Casimir bounds for V₇ as a three-bladed propeller of triangles

All 7 sites are V⁴⁺ (s = 1/2). H = Σ J Sᵢ·Sⱼ over 9 bonds (model values, cm⁻¹):
J = 100 on 1–2, 1–3, 1–4, 1–5, 1–6, 1–7
J = 60 on 2–3, 4–5, 6–7
Bound E₀, the lowest of its 128 energies, by splitting H into solvable pieces.

Bounds are rounded outwards (lower ones down, upper ones up). Gaps, the slack and its shares come from the printed numbers.

If H is a sum of pieces, E₀ is at least the sum of their lowest eigenvalues. S(A) sums the spins on the sites A, so S(A)² = Σ s(s+1) + 2Σ Sᵢ·Sⱼ. Two such spins of sizes a and b, coupled to c (written a ⊗ b → c), have S(A)·S(B) = [c(c+1) − a(a+1) − b(b+1)]/2. Images are under the 48 symmetries generated by (6 7), (4 5), (4 6)(5 7), (2 3) and (2 4)(3 5).

Minimizing each bond, E₀ ≥ −6×100×(1/2)×(1/2 + 1) − 3×60×(1/2)×(1/2 + 1) = −585. That would need S₁·S(2…7) = −6×0.75 = −4.5, below its minimum −2.

A star is a site with some of its neighbours. A linear program shares the couplings among stars:
  70 S₁·S(2…7) ≥ −70×(1/2)×(3 + 1) = −140
  30 S₂·S(1,3) ≥ −30×(1/2)×(1 + 1) = −30; likewise S₃·S(1,2), S₄·S(1,5), S₅·S(1,4), S₆·S(1,7) and S₇·S(1,6)
Pairs in several pieces get their full J: 70 + 30 = 100 on 1–2; 2×30 = 60 on 2–3 (and pairs equivalent by symmetry). So E₀ ≥ −140 − 6×30 = −320. No weights do better: ⟨Sᵢ·Sⱼ⟩ = −1/3 on 1–2, 1–3, 1–4, 1–5, 1–6, 1–7; −2/3 on 2–3, 4–5, 6–7 obeys all such inequalities at this energy. But it makes S(1,2,3)² = 2.25 + 2×(−2×1/3 − 2/3) = −5/12, below its minimum 0.75.

Adding triangles:
  40 S₁·S(2…7) ≥ −40×(1/2)×(3 + 1) = −80
  30 S(1,2,3)² ≥ 30×(1/2)×(3/2) = 22.5; likewise S(1,4,5)² and S(1,6,7)²
Pairs in several pieces get their full J: 60 + 40 = 100 on 1–2 (and pairs equivalent by symmetry). Subtract the squares' s(s+1) terms, 270×0.75 = 202.5. So E₀ ≥ −80 + 3×22.5 − 202.5 = −215.

S(A)², S(B)² and S(A)·S(B) commute, so mixed pieces are solvable too, bonded or not:
  64 S₁·S(2…7) + 6 S(2…7)² is least at 1/2 ⊗ 2 → 3/2: 64×(−1.5) + 6×6 = −60
  −2 S(2,3)·S(4,5,6) + 1.5 S(2,3)² is least at 1 ⊗ 3/2 → 5/2: −2×1.5 + 1.5×2 = 0 [12 images]
  18 S(1,2,3)² ≥ 18×(1/2)×(3/2) = 13.5; likewise S(1,4,5)² and S(1,6,7)²
Pairs in several pieces get their full J: 64 + 36 = 100 on 1–2; 36 + 12 + 4×3 = 60 on 2–3; 12 − 6×2 = 0 on 2–4 (and pairs equivalent by symmetry). Subtract the squares' s(s+1) terms, 234×0.75 = 175.5. So E₀ ≥ −60 + 3×13.5 − 175.5 = −195.

Any state's mean energy bounds E₀ from above. A collinear state with 2…7 down frustrates 2–3, 4–5, 6–7 and gives −6×25 + 3×15 = −105. In a coupled state Sᵢ acts as gᵢS(A) (projection theorem), with g = 1 at first. Joining A to B adds the energy K times the product S(A)·S(B), where K = Σ J gᵢgⱼ over the bonds between them:
  Align S(4,5) to 1: g = 1/2, inner bonds 60×0.25 = 15.
  S₂ with S₃, 1/2 ⊗ 1/2 → 0: product (0 − 0.75 − 0.75)/2 = −0.75, K = 60, energy −45.
  S₆ with S₇, 1/2 ⊗ 1/2 → 0: product (0 − 0.75 − 0.75)/2 = −0.75, K = 60, energy −45.
  S₁ with S(4,5), 1/2 ⊗ 1 → 1/2: product (0.75 − 0.75 − 2)/2 = −1, K = 2×100×(1/2) = 100, energy −100.
So E₀ ≤ 15 − 2×45 − 100 = −175, with S = 1/2 carried by S(1,4,5).

method | certified E₀ | relative gap to −175.00
9 bonds | ≥ −585.00 | 234%
+ 63 stars | ≥ −320.00 | 83%
+ 3 triangles | ≥ −215.00 | 23%
16 pieces as above | ≥ −195.00 | 11%
SDP, ⟨O†O⟩ ≥ 0 for O linear in the spins (3 moments, <0.1 s) | ≥ −322.51 | 84%
SDP, O quadratic (10 moments, <0.1 s) | ≥ −181.00 | 3.4%
collinear | ≤ −105.00 | 40%
coupled | ≤ −175.00 | 0
diagonalization (blocks ≤ 14, <0.1 s) | −175.0001 to −174.9999 | <0.001%

Uncertified ⟨Sᵢ·Sⱼ⟩, averaged over images, in one of the degenerate ground states (coupled state in brackets): −0.167 (−0.167) on 1–2, −0.417 (−0.417) on 2–3. The last split's slack, −175 + 195 = 20, divides among its pieces by how far their means in that state (from unrounded correlations) exceed their minima:
piece | mean | minimum | share with images
−2 S(2,3)·S(4,5,6) + 1.5 S(2,3)² | 1.00 | 0 | 60%
64 S₁·S(2…7) + 6 S(2…7)² | −52.0 | −60 | 40%
18 S(1,2,3)² | 13.5 | 13.5 | 0%

Diagonalization finds S = 1/2 for the ground state. It puts other total spins, led by 3/2, above −165.01, so at least 9.99 cm⁻¹ higher.